Do 4dπ and 4fπ cross in OLi¹⁰⁺?

An electron in ℝ³ has H = −½Δ − 8/r_A − 3/r_B in atomic units, with A and B fixed R apart. In ξ = (r_A+r_B)/R and η = (r_B−r_A)/R, the level 4dπ has axial angular momentum m = 1, one node in ξ and one node in η, and 4fπ has m = 1, no node in ξ and 2 nodes in η (the names are those of the united atom). Are their energies E(R) ever equal?

Bounds are rounded outwards (lower ones down, upper ones up). The column "apart by at least" and the percentage come from the printed bounds.

4dπ starts from charge 11's 4d as −121/32 − 0.4321R². 3pπ and 4dπ never cross, so at large R they end at −32/9 (n = 3 on A) and −2 (n = 4 on A), 4dπ with parabolic numbers n₁ = 1, n₂ = 1. There it is about −2 − 3/R.
4fπ starts from charge 11's 4f as −121/32 − 0.2161R². 2pπ, 3dπ and 4fπ never cross, so at large R they end at −8 (n = 2 on A), −32/9 (n = 3 on A) and −2 (n = 4 on A), 4fπ with parabolic numbers n₁ = 0, n₂ = 2. There it is about −2 − 3/R − 9/(2R²).
These series put 4dπ lower at small R and 4fπ lower at large R.

With E = −2p²/R², 2r_Ar_B(H−E) is the sum of X = −∂(ξ²−1)∂ + 1/(ξ²−1) + p²(ξ²−1) − 11Rξ on ξ > 1 and Y = −∂(1−η²)∂ + 1/(1−η²) + p²(1−η²) − 5Rη on |η| < 1. 4dπ pairs X's second eigenvalue α with Y's second β, and 4fπ the lowest with the third. As α + β grows with p and vanishes at the level, a level is above a trial energy exactly when its α + β > 0 there. On Laguerre and Legendre series, X and Y are diagonal plus a sum of squares. Dropping the squares beyond a cut gives exact floors under α and β, and zeroing the coefficients beyond it gives ceilings.
At R = 0.4 and p = 0.5527, 4dπ has α ≤ −6.230 and β ≤ 6.223, so α + β ≤ −0.007; 4fπ has α ≥ −12.188 and β ≥ 12.196, so α + β ≥ 0.008. So 4dπ < −2(0.5527/0.4)² < 4fπ.
At R = 0.5 and p = 0.692, 4dπ has α ≥ −6.334 and β ≥ 6.349, so α + β ≥ 0.015; 4fπ has α ≤ −12.32 and β ≤ 12.31, so α + β ≤ −0.01. So 4fπ < −2(0.692/0.5)² < 4dπ.
Hence they cross between 0.4 and 0.5. At 0.5, cuts at N Laguerre and L Legendre terms give:
N | L | 4fπ | 4dπ | apart by at least | time
3 | 4 | [−3.913, −3.830] | [−3.862, −3.802] | overlap | 10 ms
4 | 6 | [−3.83525, −3.83517] | [−3.82521, −3.82467] | 0.00996 | 10 ms

Bisecting [0.4, 0.5], with cuts that enclose each level to 1/30 of their difference before rounding:
R | 4dπ | 4fπ | lower | N, L (each the larger of the two levels')
0.45 | [−3.82431, −3.82429] | [−3.82504, −3.82502] | 4fπ | 6, 6
0.42 | [−3.8228, −3.8226] | [−3.8195, −3.8193] | 4dπ | 5, 6
0.44 | [−3.82387, −3.82385] | [−3.82313, −3.82311] | 4dπ | 6, 6
0.445 | [−3.824097, −3.824095] | [−3.824066, −3.824065] | 4dπ | 8, 7
0.448 | [−3.82423, −3.82421] | [−3.82466, −3.82463] | 4fπ | 6, 6
0.446 | [−3.82414, −3.82413] | [−3.82426, −3.82425] | 4fπ | 7, 7
A crossing lies in [0.445, 0.446], a range of 0.22%. The product RE falls as R grows, by the virial theorem, so the energy there is between 0.446×(−3.8242)/0.445 ≥ −3.833 and 0.445×(−3.824)/0.446 ≤ −3.815, using long cuts for 4dπ's floor at 0.446 and its ceiling at 0.445.

There, uncertified, 4dπ has kinetic energy 3.844, ⟨ξ⟩ = 4.28 and ⟨η⟩ = −0.05 in its eigenfunctions of X and Y, and 4fπ has 3.909, 5.66 and −0.04, so the slopes differ by 0.065/0.445 ≈ 0.15. Both have m = 1, yet the non-crossing rule fails, because α is a further conserved quantity: about −6.28 for 4dπ and −12.2 for 4fπ.

Since RE falls, on a stretch [x, y] the difference 4dπ − 4fπ is at least (y × 4dπ's floor at y − x × 4fπ's ceiling at x)/y:
on [1.108, 1.2], (1.108×4 − 1.2×3.62)/1.2 ≥ 0.0733;
on [1.036, 1.108], (1.036×3.98 − 1.108×3.66)/1.108 ≥ 0.0613;
on [0.979, 1.036], (0.979×3.96 − 1.036×3.69)/1.036 ≥ 0.0521;
on [0.932, 0.979], (0.932×3.95 − 0.979×3.72)/0.979 ≥ 0.0403;
on [0.893, 0.932], (0.893×3.94 − 0.932×3.74)/0.932 ≥ 0.0351;
on [0.86, 0.893], (0.86×3.93 − 0.893×3.75)/0.893 ≥ 0.0347;
on [0.832, 0.86], (0.832×3.92 − 0.86×3.76)/0.86 ≥ 0.0323;
on [0.5, 0.5009], (0.5×3.835 − 0.5009×3.826)/0.5009 ≥ 0.00210.
With 66 more such stretches, not shown, that excludes a crossing from 0.5 to 1.2.